³⁶S in the d5/2–s1/2–d3/2 shell model with a Gaussian force

³⁶S is modelled as eight protons outside an inert ²⁸O core, in the finite basis of the orbits 0d5/2, 1s1/2 and 0d3/2 at ε = 0, 3.5 and 6 MeV. They interact only through the force v exp(−r₁₂²/(0.6 b)²), for oscillator orbitals of length b, with v = −60 MeV in spin singlets and 0 MeV in triplets. Bound the ground-state energy E, the lowest of 81 levels.

Bounds are rounded outwards (lower ones down, upper ones up). Gaps come from the printed numbers.

Diagonal elements of the interaction V, in MeV:
d5/2–d5/2, J = 0, 2, 4: −2.05, −0.54, −0.27
d5/2–s1/2, J = 2, 3: −0.72, 0
d5/2–d3/2, J = 1…4: 0, −0.27, 0, −1.09
s1/2–s1/2, J = 0: −1.68
s1/2–d3/2, J = 1, 2: 0, −0.48
d3/2–d3/2, J = 0, 2: −1.37, −0.32
Between J = 0 pairs in d5/2, s1/2, d3/2, V ≈ [−2.05, −0.66, −1.67; −0.66, −1.68, −0.54; −1.67, −0.54, −1.37].

Average over all determinants of (d5/2)⁶ (s1/2)². Pair counts times means of the unrounded V are 15·(−0.4815) for d5/2–d5/2, 12·(−0.2981) for d5/2–s1/2 and 1·(−1.6831) for s1/2–s1/2. With Σε = 7, this centroid gives E ≤ −5.48.

H is the sum over 28 pairs of V + (ε₁ + ε₂)/7, whose lowest eigenvalues are at least −3.192 (J = 0), −1.331 (J = 2), −0.798 (J = 4) and −0.421 (J = 0). So E ≥ 28·(−3.192) ≥ −89.38. By Yang's bound one pair state holds at most 8·6/(2·12) = 2 pairs, so filling the multiplets gives E ≥ 2·(−3.192) + 10·(−1.331) + 16·(−0.798) ≥ −32.47.

Minimizing ⟨H⟩ over two-body density matrices that obey necessary conditions gives a lower bound. Coupled to good angular momentum, the matrix has 30 entries. D, Q and G require ⟨O†O⟩ ≥ 0 for O = aa, a†a† and a†a, and T1 and T2 require ⟨O†O + OO†⟩ ≥ 0 for a†a†a† and a†a†a, in blocks labelled by the rank of O. Where a row's optimum clearly violates a block not yet imposed, one is named.
conditions | blocks, largest size | E ≥ | gap | violated eigenvalue | time
D | 5, 5 | −89.3518 | 2212% | G(1): −5.6 | 20 ms
DQ | 10, 5 | −15.3223 | 248% | G(1): −1.0 | 20 ms
DG | 11, 8 | −6.1409 | 4.6% | Q(0): −0.048 | 50 ms
DQG | 16, 8 | −5.9940 | 0.70% | T2(5/2): −0.0048 | 60 ms
+T1 | 22, 10 | −5.9939 | 0.70% | T2(5/2): −0.0046 | 40 ms
+T2 | 29, 32 | −5.9689 | 0.034% | – | 0.2 s
From above, Hartree–Fock (50 ms) gives −5.4823, seniority 0 (5 states, 2 ms) gives −5.8928 and diagonalization (81 states, 9 ms) gives −5.9676. So −5.9689 ≤ E ≤ −5.9676 MeV, with the lower bound from the +T2 row, whose own certificate isn't printed. Gaps to that upper bound are shares of 3.77 MeV, the depth of V's lowest eigenvalue.

In the trial state, the DQG certificate's squares make up its gap of 0.0264 MeV (G 56%, Q 37%, D 7%). Of its 6 G blocks, these matter most. Listed, from unrounded values, are the lowest eigenvalue at the DQ optimum, the MeV lost if the block is dropped, its squares' value in the trial state, and the main transitions in its leading square.
block | eigenvalue | loss | value | transitions
(1) | −1.00 | 0.59 | 0.01 | 45% d5/2→d5/2, 42% d3/2→d5/2, 8% d3/2→d3/2
(2) | −1.00 | 0.024 | 0.002 | 96% d3/2→d5/2
(3) | −1.00 | 0.022 | 0.01 | 37% s1/2→d5/2, 37% d5/2→d5/2, 12% d5/2→s1/2

The orbits' occupations (uncertified), and the number of pairs in the fullest J = 0 state, with I the total spin:
optimum | d5/2 | s1/2 | d3/2 | pairs | ⟨I²⟩
DQ | 5.00 | 1.00 | 2.00 | 6.18 | −34.0
DQG | 5.92 | 1.93 | 0.15 | 1.09 | 0.0
+T1 | 5.92 | 1.93 | 0.15 | 1.09 | 0.0
+T2 | 5.93 | 1.94 | 0.13 | 1.08 | 0.0
Hartree–Fock | 6.00 | 2.00 | 0 | 1.00 | 0
seniority 0 | 5.93 | 1.93 | 0.14 | 1.09 | 0
diagonalization | 5.93 | 1.94 | 0.13 | 1.08 | 0

Neighbouring nuclei, with the same H, have these two lower bounds and upper bound:
nucleus | DQG | +T2 | E ≤
³⁴Si | −7.81 | −7.70 | −7.69
³⁵P | −6.24 | −6.05 | −5.99
³⁶S | −6.00 | −5.97 | −5.96
³⁷Cl | −3.70 | −3.28 | −3.15
³⁸Ar | −1.96 | −1.96 | −1.95
Removing a proton from ³⁶S changes E by −0.09 to −0.02 MeV. E(³⁵P) + E(³⁷Cl) − 2E(³⁶S) is between 2.59 and 2.80, so ³⁶S lies below its neighbours' mean.